Which solvable potential comes closest to a power-law potential?

In the continuum in three dimensions, H = −∇² + V(r) (ħ = 1, mass ½), with V(r) = r^(2/3). With n radial nodes, bound the levels (n = 1, ℓ = 2), (n = 2, ℓ = 1), (n = 0, ℓ = 4) and (n = 0, ℓ = 6) by pointwise comparison with solvable potentials. Errors, in brackets, are relative to the kinetic energy.

Bounds are rounded outwards (lower ones down, upper ones up). Errors and the gap come from the printed numbers.

Let U be V plus the centrifugal term. If U − W ≥ c everywhere, min–max puts each level above c plus W's level, and U − W ≤ c puts it below. Each c is proved in interval arithmetic, for rounded parameters. Only some of the forms tried are listed. On each side the last is the best, leaving aside any that barely improves on a simpler one. Errors are measured from the middle of the node count's interval.

For n = 1, ℓ = 2, U = r^(2/3) + 6/r², and a validated node count gives 3.9233 < E < 3.9234, with a kinetic energy near 0.981.
- The Coulomb form, W = s(s − 1)/r² − b/r, has the level −b²/(2n + 2s)². With s = 3 and b = 7.45: W = 6/r² − 7.45/r and U − W ≥ 4.3767, tightest at r ≈ 4.3. Adding −(7.45/8)² ≈ −0.8672 gives E ≥ 3.509 (42%).
- The Pöschl–Teller form, W = α²s(s − 1)/sinh²(αr) − α²b(b + 1) sech²(αr), has the level −α²(b − s − 2n)² if b > s + 2n. With α = 0.14, s = 2.71 and b = 13: W = 0.09082836/sinh²(0.14r) − 3.5672 sech²(0.14r) and U − W ≥ 5.2517, tightest at r ≈ 2.3 and 6.5. Adding −(0.14·8.29)² ≈ −1.3470 gives E ≥ 3.904 (2.0%).
- From below, the search found no gain from moving s away from 3 in the Coulomb form.
- The oscillator form, W = s(s − 1)/r² + b²r², has the level b(4n + 2s + 1). With s = 3 and b = 0.186: W = 6/r² + 0.034596r² and U − W ≤ 2.0694, tightest at r ≈ 5.5. Adding 0.186·11 ≈ 2.0460 gives E ≤ 4.116 (20%).
- The trigonometric Rosen–Morse form, W = s(s − 1)α²/sin²(αr) − bα cot(αr), has the level −b²/(2n + 2s)² + α²(n + s)² inside a wall at π/α. With α = 0.22, s = 3.97 and b = 7.09: W = 0.57067956/sin²(0.22r) − 1.5598 cot(0.22r) and U − W ≤ 3.2639, tightest at r ≈ 2.2 and 6.5. Adding 1.0934² − (7.09/9.94)² ≈ 0.6868 gives E ≤ 3.951 (2.8%).
- From above, the search found no gain from moving s away from 3 in the oscillator form.
The gap is 4.8%. This is how far the two best curves lie from U:
r | 1.6 | 2.5 | 5.7 | 7.1 | 8.5
probability inside r | 2% | 15% | 51% | 85% | 98%
Pöschl–Teller, below | 0.0738 | 0.0020 | 0.0076 | 0.0065 | 0.0618
trigonometric Rosen–Morse, above | 0.1063 | 0.0066 | 0.0090 | 0.0078 | 0.1220

For n = 2, ℓ = 1, U = r^(2/3) + 2/r², and a validated node count gives 4.1989 < E < 4.1990, with a kinetic energy near 1.05.
- Coulomb, with s = 2 and b = 7.47: W = 2/r² − 7.47/r and U − W ≥ 4.381, tightest at r ≈ 4.3. Adding −(7.47/8)² ≈ −0.872 gives E ≥ 3.50 (67%).
- Pöschl–Teller, with α = 0.14, s = 1.76 and b = 13.7: W = 0.02621696/sinh²(0.14r) − 3.947244 sech²(0.14r) and U − W ≥ 5.385, tightest at r ≈ 1.6 and 7.5. Adding −(0.14·7.94)² ≈ −1.2357 gives E ≥ 4.149 (4.8%).
- Oscillator, with s = 2 and b = 0.172: W = 2/r² + 0.029584r² and U − W ≤ 2.238, tightest at r ≈ 6.1. Adding 0.172·13 ≈ 2.236 gives E ≤ 4.48 (27%).
- Trigonometric Rosen–Morse, with α = 0.23, s = 2.97 and b = 6: W = 0.30951261/sin²(0.23r) − 1.38 cot(0.23r) and U − W ≤ 3.3377, tightest at r ≈ 1.6 and 7.3. Adding 1.1431² − (6/9.94)² ≈ 0.94232 gives E ≤ 4.281 (7.8%).

For n = 0, ℓ = 4, U = r^(2/3) + 20/r², and a validated node count gives 4.04716 < E < 4.04717, with a kinetic energy near 1.01.
- Coulomb, with s = 5 and b = 9.88: W = 20/r² − 9.88/r and U − W ≥ 4.899, tightest at r ≈ 5.0. Adding −(9.88/10)² ≈ −0.976 gives E ≥ 3.92 (13%).
- Pöschl–Teller, with α = 0.12, s = 4.63 and b = 15.5: W = 0.24201936/sinh²(0.12r) − 3.6828 sech²(0.12r) and U − W ≥ 5.74404, tightest at r ≈ 6.5. Adding −(0.12·10.87)² ≈ −1.70146 gives E ≥ 4.0425 (0.46%).
- Oscillator, with s = 5 and b = 0.186: W = 20/r² + 0.034596r² and U − W ≤ 2.0694, tightest at r ≈ 5.5. Adding 0.186·11 ≈ 2.0460 gives E ≤ 4.116 (6.8%).
- Trigonometric Rosen–Morse, with α = 0.17, s = 6.4 and b = 11.7: W = 0.998784/sin²(0.17r) − 1.989 cot(0.17r) and U − W ≤ 3.70521, tightest at r ≈ 6.8. Adding 1.088² − (11.7/12.8)² ≈ 0.34823 gives E ≤ 4.0535 (0.63%).

For n = 0, ℓ = 6, U = r^(2/3) + 42/r², and a validated node count gives 4.74715 < E < 4.74716, with a kinetic energy near 1.19.
- Coulomb, with s = 7 and b = 15.1: W = 42/r² − 15.1/r and U − W ≥ 5.805, tightest at r ≈ 6.5. Adding −(15.1/14)² ≈ −1.163 gives E ≥ 4.64 (9.0%).
- Pöschl–Teller, with α = 0.091, s = 6.43 and b = 22.5: W = 0.2891302869/sinh²(0.091r) − 4.37857875 sech²(0.091r) and U − W ≥ 6.88308, tightest at r ≈ 8.1. Adding −(0.091·16.07)² ≈ −2.13853 gives E ≥ 4.7445 (0.22%).
- Oscillator, with s = 7 and b = 0.161: W = 42/r² + 0.025921r² and U − W ≤ 2.3907, tightest at r ≈ 6.8. Adding 0.161·15 ≈ 2.4150 gives E ≤ 4.806 (4.9%).
- Trigonometric Rosen–Morse, with α = 0.14, s = 8.65 and b = 16: W = 1.296981/sin²(0.14r) − 2.24 cot(0.14r) and U − W ≤ 4.1397, tightest at r ≈ 7.9. Adding 1.211² − (16/17.3)² ≈ 0.61116 gives E ≤ 4.7509 (0.31%).

By these comparisons, the step from (n = 1, ℓ = 2) up to (n = 0, ℓ = 4) is between 0.091 and 0.150, which proves their order.